Two bosons and an impurity in a one-dimensional trap

Two identical bosons A of mass 2 and an atom B of mass 3 move on a continuous line, each in a harmonic trap with ħ = ω = 1. Pairs repel by gδ(x − x′), with g(AA) = 3 and g(AB) = 5. E is the third level of odd parity of the internal motion, without the centre of mass's ½.

Bounds are rounded outwards (lower ones down, upper ones up). Gaps come from the printed numbers.

In mass-scaled coordinates this is a plane oscillator, where a pair of reduced mass μ makes a δ line of strength γ = g√μ: 3√1 = 3.0000 for AA and 5√(6/5) = 5.4772 for AB. Each ordering fills a wedge of angle φ, with cos²φ = 1 × (6/5)/2² = 3/10 (56.789°) for AAB and cos²φ = (6/5) × (6/5)/3² = 4/25 (66.422°) for ABA. Free levels are 2, 4, 4, 6, 6, 6, 8, 8, …, and hard cores on all three pairs give 1 + 360°/66.422° in ABA, so 4 ≤ E ≤ 6.420.

In the free states with (3, 0) and (1, 2) quanta along and across AA, √π V = 3.0000 × [[1, 0], [0, 1/2]] + 2 × 5.4772 × [[99/400, −0.0909], [−0.0909, 249/400]] ≈ [[5.711, −0.996], [−0.996, 8.319]], with eigenvalues 5.374 and 8.656, so first order estimates 4 + 8.656/√π = 8.884, beyond even the hard-core value.

Weinstein weakens each line by letting it act on only n Hermite modes. With G their free resolvent, each negative eigenvalue of 1/γ + G(ε) is a level lifted above ε. Take ε = 4.84 and the mode x exp(−x²/2), which leaves 3.34 for the motion across. On one line G = Γ(−1.42)/2Γ(−0.92) = −0.09881. Between lines whose directions differ by θ, √π G = Σⱼ C(2j, j) 4⁻ʲ cos²ʲ⁻¹θ (cos²θ − 2j sin²θ)/(2j + 2 − ε):
AA and AB, θ = 56.789°: √(3/10) × [−1/2.84 + (11/20)/0.84 − (9/32)/1.16 − (351/3200)/3.16 − 0.0391/5.16 + …], so the whole series gives G = 0.00475
AB and the other AB, θ = 180° − 66.422°: −√(4/25) × [−1/2.84 + (19/25)/0.84 − (24/125)/1.16 − (122/3125)/3.16 − 0.00735/5.16 + …], so G = −0.08421.
On AA and the normalized sum of the AB modes (whose coupling to AA gains √2), 1/γ + G = [[0.33333 − 0.09881, 0.00672], [0.00672, 0.18257 − 0.09881 − 0.08421]], with eigenvalues −0.00064 and 0.235. Of three free levels under 4.84, two can stay, so E ≥ 4.84. At 4.89, [[0.267, −0.012], [−0.012, 0.044]] lifts zero of three, too few.

Rayleigh–Ritz with polynomials in each wedge's polar coordinates gives upper bounds. Gaps are relative to the shift from 4, about 1.93.
n | trial functions | lower | upper | gap | time
1 | hard cores | 4.84 | 6.42 | 82% | 70 ms
2 | hard cores | 5.84 | 6.42 | 30% | 80 ms
4 | 40 | 5.9287 | 5.9322 | 0.18% | 80 ms
8 | 84 | 5.9288504 | 5.9288517 | 6.7×10⁻⁵% | 0.13 s
16 | 180 | 5.92885160 | 5.92885166 | 3.1×10⁻⁶% | 0.24 s
So 5.92885160 ≤ E ≤ 5.92885166. Eight modes give 5.448 without AA (whose trial ⟨V⟩ is 0.110) and 4.688 without AB (whose trial ⟨V⟩ is 0.447).

The same methods enclose the other low levels of this symmetry.
level | free | bounds (lower at n = 8) | all cores hard
lowest | 2 | [3.453478, 3.453563] | 1 + 180°/56.789° ≈ 4.170 in AAB
second | 4 | [5.35591, 5.35628] | 3 + 180°/56.789° ≈ 6.170 in AAB
fourth | 6 | [6.572960, 6.572963] | 1 + 360°/56.789° ≈ 7.339 in AAB
fifth | 6 | [7.27989, 7.28086] | 5 + 180°/56.789° ≈ 8.170 in AAB
sixth | 6 | [7.869124, 7.869135] | 3 + 360°/66.422° ≈ 8.420 in ABA

Scaling all couplings:
g(AA), g(AB) | lower at n = 16 | upper
0.3, 0.5 | 4.4361877 | 4.4361878
1.5, 2.5 | 5.4471318 | 5.4471319
6, 10 | 6.2000131 | 6.2000133
30, 50 | 6.3798590 | 6.3798591